A bulk donor with Rashba coupling, in a Zeeman field

In effective atomic units, H = ½p² + 1.5(σ_xp_y − σ_yp_x) − 0.2σ_z − 1/r, with Pauli matrices σ. Enclose E, the lowest level with J_z = L_z + σ_z/2 = 1/2 and odd parity in z, in the 3D continuum.

Bounds, including intermediate ones, are rounded outwards (lower ones down, upper ones up). Gaps and percentages come from the printed numbers.

Without the attraction, H₀ has the lowest band ½p² − √((1.5p_y)² + (1.5p_x)² + 0.2²). At its minimum the spin makes an angle with the field whose cosine is 4/45, and the energy is E₀ = −1.5²/2 − 0.2²/4.5 ≈ −1.13389.

Absorbing the coupling into a matrix gauge field costs at most (2.25 + 2.25)/2, so the diamagnetic inequality in z > 0 gives E ≥ −0.125 − 2.25 − 0.2 = −2.575. Giving 0.125p² to the attraction puts its lowest level in this sector, n = 2, at −0.125/0.25. Then the band of H₀ − 0.125p² starts at −1.5²/1.5 − 0.75·0.2²/4.5 = −113/75. Together, E ≥ −2.0067. From above, the trial function r e^(−λr) with nℓ, m, spin = 2p, 0, ↑ has ⟨H⟩ = 0.5λ² − 0.5λ − 0.2, and λ = 0.5 gives E ≤ −0.325.

To prove E ≥ ε, show that H − ε has no negative eigenvalue. For a share t of the kinetic energy, write H − ε = [t(p² + λ²)/2 − 1/r] + W. The bracket is diagonal in the Sturmians, which are Coulomb functions with the common exponent λ and ⟨1/r⟩ = 1. Its entries are tλn − 1, with n = radial nodes + ℓ + 1, so only the first few are negative. If W ≥ 0, then W ≥ WP(PWP)⁻¹PW for any projector P (Aronszajn), and with P on a few Sturmians that leaves a finite matrix. For one function φ, with w = ⟨s, Wφ⟩ on each Sturmian s, the determinant changes sign, so that one negative eigenvalue is lifted, if ⟨φ, Wφ⟩ + Σw²/(tλn − 1) < 0. Sturmians left out of a table have w = 0.

Take t = 0.22, λ = 1.8 and ε = −1.81. Then the band of H₀ − 0.11p² starts at −1.5²/1.56 − 0.78·0.2²/4.5 ≥ −1.44925. That is at least ε + tλ²/2 = −1.4536, so W ≥ 0. For the single Sturmian φ with nℓ, m, spin = 2p, 0, ↑,
  Wφ = [2.808/r + 0.19 + 1.5(σ_xp_y − σ_yp_x) − 0.2σ_z]φ.
The table has each operator's element between s and φ at λ = 1. By scaling, w is their sum with the weights 0.19/1.8 ≈ 0.105556, 1.5 and −0.2/1.8 ≈ −0.111111, plus 2.808 for s = φ.
s (nℓ, m, spin) | overlap | σ_xp_y − σ_yp_x | σ_z | w | tλn − 1 | w²/(tλn − 1)
2p, 0, ↑ | 2 | 0 | 2 | 2.797 | −0.208 | −37.61
3p, 0, ↑ | −1 | 0 | −1 | 0.005555 | 0.188 | 1.6e-4
3d, 1, ↓ | 0 | −√2 | 0 | −2.121 | 0.188 | 23.93
The last column and ⟨φ, Wφ⟩ = 2.797 add up to −11 < 0. That lifts the bracket's only negative entry, so E ≥ −1.81.

Now P takes all Sturmians with n ≤ N. The upper bound is Rayleigh–Ritz's in the same shells, with its own λ, and both are checked in interval arithmetic.
N | functions | λ | t | lower | upper | gap/binding | seconds, given λ
2 | 1 | 1.9 | 0.21 | −1.82 | −0.3 | 7.3 | 0.009
3 | 3 | 1.8 | 0.17 | −1.64 | −0.86 | 3.7 | 0.009
4 | 6 | 1.7 | 0.15 | −1.55 | −1.06 | 2.3 | 0.009
6 | 15 | 1.7 | 0.112 | −1.45 | −1.257 | 0.92 | 0.01
8 | 28 | 1.7 | 0.094 | −1.387 | −1.314 | 0.35 | 0.01
11 | 55 | 1.7 | 0.081 | −1.3521 | −1.3375 | 0.070 | 0.01
15 | 105 | 1.7 | 0.078 | −1.34340 | −1.34222 | 0.0057 | 0.02
21 | 210 | 1.7 | 0.078 | −1.342708 | −1.3426879 | 9.6e-5 | 0.04
29 | 406 | 1.7 | 0.078 | −1.342697092 | −1.342697030 | 3.0e-7 | 0.2
λ and t are only roughly tuned in each row, so a row can do worse than an earlier bound. With E₀ = −2041/1800, the binding energy obeys 0.208808141 ≤ E₀ − E ≤ 0.208808204, and relative gaps use its lower end. The earlier lower bounds fall short of the best upper one by 590% (diamagnetic inequality), 318% (shared kinetic energy) and 224% (one-function projection).

Perturbation theory from −1/8 adds −0.2 at first order, and −2.25 (ℓ = 2) at second order. Its total, −2.58, is below the best lower bound by 593% of the binding energy.

Keeping only the lowest angular momenta, at N = 21 and the same λ, with t searched afresh:
max ℓ | its weight in ψ at N = 29 (uncertified) | lower | upper
1 | 0.1416 | −1.81 | −0.3
2 | 0.1855 | −1.64 | −0.89
3 | 0.2114 | −1.55 | −1.09
4 | 0.1526 | −1.49 | −1.21
5 | 0.1233 | −1.45 | −1.271

The best Ritz function's moments (uncertified), with the first trial's in brackets, are ⟨1/r⟩ ≈ 0.396 (0.250), ⟨r⟩ ≈ 3.24 (5.00), ⟨σ_xp_y − σ_yp_x⟩ ≈ −1.50 (0) and ⟨σ_z⟩ ≈ 0.103 (1.00).

Varying the Zeeman field:
Zeeman field | E₀ | binding at least | at most
0 | −1.125 | 0.20636 | 0.20637
0.1 | −2029/1800 | 0.20750 | 0.20751
0.2 | −2041/1800 | 0.20880 | 0.20881
0.4 | −2089/1800 | 0.21198 | 0.21199
0.8 | −2281/1800 | 0.22099 | 0.22100

The sector's lowest level of H + gσ_z is concave in g, and its slope is the mean ⟨σ_z⟩. So the chords between lower bounds at ±g and E ≤ −1.342697030 enclose that mean.
g | lower at g | lower at −g | mean ≥ | ≤
0.06 | −1.337359031 | −1.349700575 | 0.088 | 0.117
0.006 | −1.342088394 | −1.343322444 | 0.1014 | 0.1043
0.0006 | −1.342635473 | −1.342758878 | 0.10259 | 0.10308